Three lower bounds compared for a hindered plane rotor

A plane rotor has H = −d²/dθ² + V with V = 2 cos θ + (1/2) cos 2θ, on 2π-periodic functions and in units of its rotational constant. E₀ is its lowest energy. Bound E₀ by a solvable potential, by a factorization and by Temple's inequality.

Bounds are rounded outwards (lower ones down, upper ones up), and energy variances are rounded up. Gaps, percentages and ratios of misses come from the rounded numbers as printed.

The ground state has no node, so work among states even in θ. With c = cos θ ∈ [−1, 1], V = c² + 2c − 1/2.

Without V, level n is n². Since
  V + 3/2 = c² + 2c + 1 = (c + 1)² ≥ 0
min–max gives E₀ ≥ −3/2.

For real W(θ), integrating ‖ψ′ + Wψ‖² by parts gives H = A†A + U, with A = d/dθ + W and U = V + W′ − W². As A†A ≥ 0, E₀ ≥ inf U, and a number lies under U if the difference can be written with no negative term. With W = (bc + a) sin θ, U = b²c⁴ + 2abc³ + (a² − b² + 2b + 1)c² + (−2ab + a + 2)c − a² − b − 1/2, and inf U is largest near a = −0.927 and b = −0.411. For W = (−2c/5 − 23/25) sin θ,
  W′ = −4c²/5 − 23c/25 + 2/5 and W² = −4c⁴/25 − 92c³/125 − 429c²/625 + 92c/125 + 529/625
  U = 4c⁴/25 + 92c³/125 + 554c²/625 + 43c/125 − 1183/1250
  U + 99/100 = (c + 3/10)²[(c + 1)(4c/25 + 12/25) + 1/625] + (4/625)(c − 1/5)² ≥ 0
so E₀ ≥ −99/100 = −0.99.

Let E₁ be the next level in this sector. Without V, level n is n². Since
  V + 3/2 = c² + 2c + 1 = (c + 1)² ≥ 0
min–max gives E₁ ≥ 1 − 3/2 = −1/2. If E₁ ≥ ρ, then (H − E₀)(H − ρ) ≥ 0, so a state of mean energy η < ρ and variance σ² gives Temple's bounds η − σ²/(ρ − η) ≤ E₀ ≤ η.

For ψ = 1 − c + c²/6, (H + 1)ψ = c⁴/6 − 2c³/3 − c²/4 + c/2 + 1/6. Averaging over the normalized measure, ⟨cⁿ⁺²⟩/⟨cⁿ⟩ = (n + 1)/(n + 2) and odd moments vanish, so ⟨c²⟩ = 1/2, ⟨c⁴⟩ = 3/8, ⟨c⁶⟩ = 5/16 and ⟨c⁸⟩ = 35/128. Then
  ‖ψ‖² = ⟨c⁴/36 − c³/3 + 4c²/3 − 2c + 1⟩ = 1/96 + 2/3 + 1 = 161/96
  (ψ, (H + 1)ψ) = ⟨c⁶/36 − 5c⁵/18 + 19c⁴/24 − c³/3 − 13c²/18 + c/3 + 1/6⟩ = 5/576 + 19/64 − 13/36 + 1/6 = 1/9
  ‖(H + 1)ψ‖² = ⟨c⁸/36 − 2c⁷/9 + 13c⁶/36 + c⁵/2 − 79c⁴/144 − 17c³/36 + c²/6 + c/6 + 1/36⟩ = 35/4608 + 65/576 − 79/384 + 1/12 + 1/36 = 119/4608
so η = −1 + (1/9)/(161/96) = −451/483 and σ² = (119/4608)/(161/96) − (32/483)² < 0.0111. Thus E₀ ≥ −451/483 − 0.0111/(−1/2 + 451/483) > −0.9594.

So −0.9594 ≤ E₀ ≤ −0.9337, a gap of 4.6% of the zero-point energy (0.564). Numerically (uncertified) E₀ ≈ −0.93551. On the same scale the lower bounds −1.5000, −0.9900 and −0.9594 miss it by 100%, 9.7% and 4.2%, and the upper by 0.32%. Here Temple's inequality comes 0.05449/0.02389 ≈ 2.3 times closer than the factorization.